Squares of spin sums for a Heisenberg magnet on a graph of six sites and ten bonds

Site i has spin sᵢ and spin vector Sᵢ (ħ = 1). Enclose the lowest eigenvalue E₀ of
  (a) H = S₁·S₂ + S₁·S₃ + S₁·S₄ + S₂·S₅ + S₂·S₆ + S₃·S₄ + S₃·S₅ + S₃·S₆ + S₄·S₅ + S₄·S₆, with spin 5/2 on sites 1, 3, 4, 5 and 6; 2 on site 2
  (b) H = S₁·S₂ + 2S₁·S₃ + 2S₁·S₄ + S₂·S₅ + S₂·S₆ + 2S₃·S₄ + S₃·S₅ + 2S₃·S₆ + S₄·S₅ + 2S₄·S₆, with spin 5/2 on sites 1, 3, 4, 5 and 6; 3/2 on site 2

Bounds are rounded outwards (lower ones down, upper ones up). Percentages come from the rounded numbers as printed, and those for product states are rounded up.

(a) Each Sᵢ² is a number, so any diagonal may be added to the matrix of couplings. The diagonal (3, 3, 2, 2, 3, 3) makes it positive semidefinite:
  2H + 3S₁² + 3S₂² + 2S₃² + 2S₄² + 3S₅² + 3S₆² = (1/3)(3S₁ + S₂ + S₃ + S₄)² + (1/3)(S₂ + S₃ + S₄ + 3S₅)² + (1/3)(S₂ + S₃ + S₄ + 3S₆)² + (−S₂ + S₃)² + (S₂ − S₄)².
So E₀ ≥ −[3·(35/4) + 3·6 + 2·(35/4) + 2·(35/4) + 3·(35/4) + 3·(35/4)]/2 = −527/8 = −65.875. Not every square can vanish:
  (3S₁ + S₂ + S₃ + S₄)² ≥ 59/4. With A = S₁ and B = S₂ + S₃ + S₄ it equals 3(A + B)² + 6A² − 2B², which is least when A + B, A and B have the spins 9/2, 5/2 and 7.
  (S₂ + S₃ + S₄ + 3S₅)² ≥ 59/4. With A = S₂ + S₃ + S₄ and B = S₅ it equals 3(A + B)² − 2A² + 6B², which is least when the spins are 9/2, 7 and 5/2.
  (S₂ + S₃ + S₄ + 3S₆)² ≥ 59/4. With A = S₂ + S₃ + S₄ and B = S₆ it equals 3(A + B)² − 2A² + 6B², which is least when the spins are 9/2, 7 and 5/2.
  (−S₂ + S₃)² ≥ 19/4. With A = S₂ and B = S₃ it equals −(A + B)² + 2A² + 2B², which is least when the spins are 9/2, 2 and 5/2.
  (S₂ − S₄)² ≥ 19/4. With A = S₂ and B = S₄ it equals −(A + B)² + 2A² + 2B², which is least when the spins are 9/2, 2 and 5/2.
This adds [(1/3)·(59/4) + (1/3)·(59/4) + (1/3)·(59/4) + 19/4 + 19/4]/2, and E₀ ≥ −215/4 = −53.75.

For an upper bound, take coherent spins in a plane, with sites 1 to 6 at 0°, 180°, 180°, 180°, 0°, 0°. Each bond gives its coupling times sᵢsⱼ times a cosine. Leaving out any zeros, ⟨H⟩ = 5·(−1) + (25/4)·(−1) + (25/4)·(−1) + 5·(−1) + 5·(−1) + 25/4 + (25/4)·(−1) + (25/4)·(−1) + (25/4)·(−1) + (25/4)·(−1) = −185/4 = −46.25. For classical vectors of lengths sᵢ the same identity gives H ≥ −373/8, so no product state is more than 0.9% deeper.

To do better, take the state with
  S₂ + S₃ + S₄ (spin 7) and S₁ + S₅ + S₆ (spin 15/2) coupled to spin 1/2 up, with scalar product −119/2 and ⟨S₁ᶻ⟩ = ⟨S₅ᶻ⟩ = ⟨S₆ᶻ⟩ = 17/18, ⟨S₂ᶻ⟩ = −2/3, ⟨S₃ᶻ⟩ = ⟨S₄ᶻ⟩ = −5/6
In a group of sites at its largest spin p, Sᵢ acts as sᵢ/p times the group's spin, and an inner bond gives sᵢsⱼ. The moments follow from a rule: if spins p and q are coupled to total spin S with Sᶻ = S, the first has the mean z component [S(S+1) + p(p+1) − q(q+1)]/(2S + 2). This gives ⟨H⟩ = −17/3 − 85/12 − 85/12 − 17/3 − 17/3 + 25/4 − 85/12 − 85/12 − 85/12 − 85/12 = −213/4 = −53.25.

Hence −53.75 ≤ E₀ ≤ −53.25, a gap of 0.94% of the trial energy's depth below the spectrum's mean (at 0). Numerically (uncertified) E₀ ≈ −53.2500, so the lower bound has all of the slack.

(b) The diagonal (4, 5, 3, 3, 3, 5) makes the couplings positive semidefinite:
  2H + 4S₁² + 5S₂² + 3S₃² + 3S₄² + 3S₅² + 5S₆² = (1/3)(S₂ + S₃ + S₄ + 3S₅)² + (1/4)(4S₁ + S₂ + 2S₃ + 2S₄)² + (1/5)(S₂ + 2S₃ + 2S₄ + 5S₆)² + (1/780)(−37S₂ + 26S₃ − 4S₄)² + (1/572)(−37S₂ + 22S₄)² + (3/44)S₂².
So E₀ ≥ −[4·(35/4) + 5·(15/4) + 3·(35/4) + 3·(35/4) + 3·(35/4) + 5·(35/4)]/2 = −705/8 = −88.125. Also
  (S₂ + S₃ + S₄ + 3S₅)² ≥ 15. With A = S₂ + S₃ + S₄ and B = S₅ it equals 3(A + B)² − 2A² + 6B², which is least when the spins are 4, 13/2 and 5/2.
  (−37S₂ + 22S₄)² ≥ 13055/4. With A = S₂ and B = S₄ it equals −814(A + B)² + 2183A² + 1298B², which is least when the spins are 4, 3/2 and 5/2.
  S₂² ≥ 15/4, as its spin is at least 3/2.
This adds [(1/3)·15 + (1/572)·(13055/4) + (3/44)·(15/4)]/2, and E₀ ≥ −8595/104 ≥ −82.6443.

For an upper bound, take coherent spins in a plane, with sites 1 to 6 at 0°, 180°, 180°, 180°, 0°, 0°. Then ⟨H⟩ = (15/4)·(−1) + (25/2)·(−1) + (25/2)·(−1) + (15/4)·(−1) + (15/4)·(−1) + 25/2 + (25/4)·(−1) + (25/2)·(−1) + (25/4)·(−1) + (25/2)·(−1) = −245/4 = −61.25. For classical vectors the same identity gives H ≥ −495/8, so no product state is more than 1.1% deeper.

To do better, take the state with
  S₁ + S₅ + S₆ (spin 15/2) and S₂ + S₃ + S₄ (spin 13/2) coupled to spin 1 up, with scalar product −221/4 and ⟨S₁ᶻ⟩ = ⟨S₅ᶻ⟩ = ⟨S₆ᶻ⟩ = 17/12, ⟨S₂ᶻ⟩ = −3/4, ⟨S₃ᶻ⟩ = ⟨S₄ᶻ⟩ = −5/4
This gives ⟨H⟩ = −17/4 + 2·(−85/12) + 2·(−85/12) − 17/4 − 17/4 + 2·(25/4) − 85/12 + 2·(−85/12) − 85/12 + 2·(−85/12) = −853/12 ≤ −71.0833.

Hence −82.6443 ≤ E₀ ≤ −71.0833, a gap of 16% of the trial energy's depth below the spectrum's mean (at 0). Numerically E₀ ≈ −71.3067, so the lower bound has 98% of the slack.